Contact wells on a network of wires

(a) A network has the vertices A, B, C, wires of lengths AB = 2 and AC = 2, and one infinite lead at B. A continuous ψ on it has the energy ∫ψ′² − Σgᵢψ(i)², with g = (−3, 3/2, 1/2) at the vertices. Enclose the lowest energy E₀.
(b) As in (a), with g = (−3, 3/2, 1).
(c) As in (a), with g = (−3, 3/2, 2).

Bounds are rounded outwards (lower ones down, upper ones up). Gaps and percentages come from the rounded numbers as printed.

(a) At fixed values v on the wells, the least ∫(ψ′² + κ²ψ²) is κv·Mv. A stretch of length L adds coth κL to M's diagonal at both ends and −1/sinh κL between them, and a half-line adds 1. So E₀ ≥ −κ² exactly when κM − diag g ≥ 0, and as no off-diagonal entry is positive it is enough that κ(Mv)ᵢ ≥ gᵢvᵢ for one positive v. Rational e^κ makes M rational.

κ = ln(11/5) gives (coth, 1/sinh) = (7633/7008, 3025/7008) for L = 2. With v = (1, 3, 1),
  (1583/3504) ln(11/5) ≥ −3, as (Mv)₁ = 7633/3504 − 3025/2336 − 3025/7008 = 1583/3504
  (20449/3504) ln(11/5) ≥ 9/2, as (Mv)₂ = −3025/7008 + 14641/2336 = 20449/3504
  (48/73) ln(11/5) ≥ 1/2, as (Mv)₃ = −3025/7008 + 7633/7008 = 48/73
so E₀ ≥ −ln²(11/5) > −0.622.

κ = ln 2 gives (coth, 1/sinh) = (17/15, 8/15) for L = 2. Then v = (0, 1, 0) has Mv = (−8/15, 32/15, 0), and κv·Mv = (32/15) ln 2 < 3/2 = Σgv². So E₀ ≤ −ln²2 < −0.480.

So −0.622 ≤ E₀ ≤ −0.480, a gap of 27% of |E₀|. Numerically (uncertified) E₀ ≈ −0.5228. On the same scale the lower bound misses it by 19%, and the upper by 8.2%.

(b) κ = ln(7/2) gives (coth, 1/sinh) = (2417/2385, 392/2385) for L = 2. With v = (1, 1, 1),
  (90/53) ln(7/2) ≥ −3, as (Mv)₁ = 4834/2385 − 392/2385 − 392/2385 = 90/53
  (98/53) ln(7/2) ≥ 3/2, as (Mv)₂ = −392/2385 + 4802/2385 = 98/53
  (45/53) ln(7/2) ≥ 1, as (Mv)₃ = −392/2385 + 2417/2385 = 45/53
so E₀ ≥ −ln²(7/2) > −1.5695.

κ = ln(8/3) gives (coth, 1/sinh) = (4177/4015, 1152/4015) for L = 2. With v = (1, 1, 14),
  −(8926/4015) ln(8/3) ≥ −3, as (Mv)₁ = 8354/4015 − 1152/4015 − 16128/4015 = −8926/4015
  (128/73) ln(8/3) ≥ 3/2, as (Mv)₂ = −1152/4015 + 8192/4015 = 128/73
  (57326/4015) ln(8/3) ≥ 14, as (Mv)₃ = −1152/4015 + 58478/4015 = 57326/4015
so E₀ ≥ −ln²(8/3) > −0.9621.

κ = ln(5/2) gives (coth, 1/sinh) = (641/609, 200/609) for L = 2. Then v = (0, 0, 1) has Mv = (−200/609, 0, 641/609), and κv·Mv = (641/609) ln(5/2) < 1 = Σgv². So E₀ ≤ −ln²(5/2) < −0.8395.

So −0.9621 ≤ E₀ ≤ −0.8395, a gap of 13% of |E₀|. Numerically (uncertified) E₀ ≈ −0.95314. On the same scale the lower bounds −1.5695 and −0.9621 miss it by 65% and 0.94%, and the upper by 12%.

(c) κ = ln 8 gives (coth, 1/sinh) = (4097/4095, 128/4095) for L = 2. With v = (1, 1, 1),
  (126/65) ln 8 ≥ −3, as (Mv)₁ = 8194/4095 − 128/4095 − 128/4095 = 126/65
  (128/65) ln 8 ≥ 3/2, as (Mv)₂ = −128/4095 + 8192/4095 = 128/65
  (63/65) ln 8 ≥ 2, as (Mv)₃ = −128/4095 + 4097/4095 = 63/65
so E₀ ≥ −ln²8 > −4.33.

κ = ln 7 gives (coth, 1/sinh) = (1201/1200, 49/1200) for L = 2. Then v = (0, 0, 1) has Mv = (−49/1200, 0, 1201/1200), and κv·Mv = (1201/1200) ln 7 < 2 = Σgv². So E₀ ≤ −ln²7 < −3.78.

So −4.33 ≤ E₀ ≤ −3.78, a gap of 14% of |E₀|. Numerically (uncertified) E₀ ≈ −3.998. On the same scale the lower bound misses it by 8.3%, and the upper by 5.5%.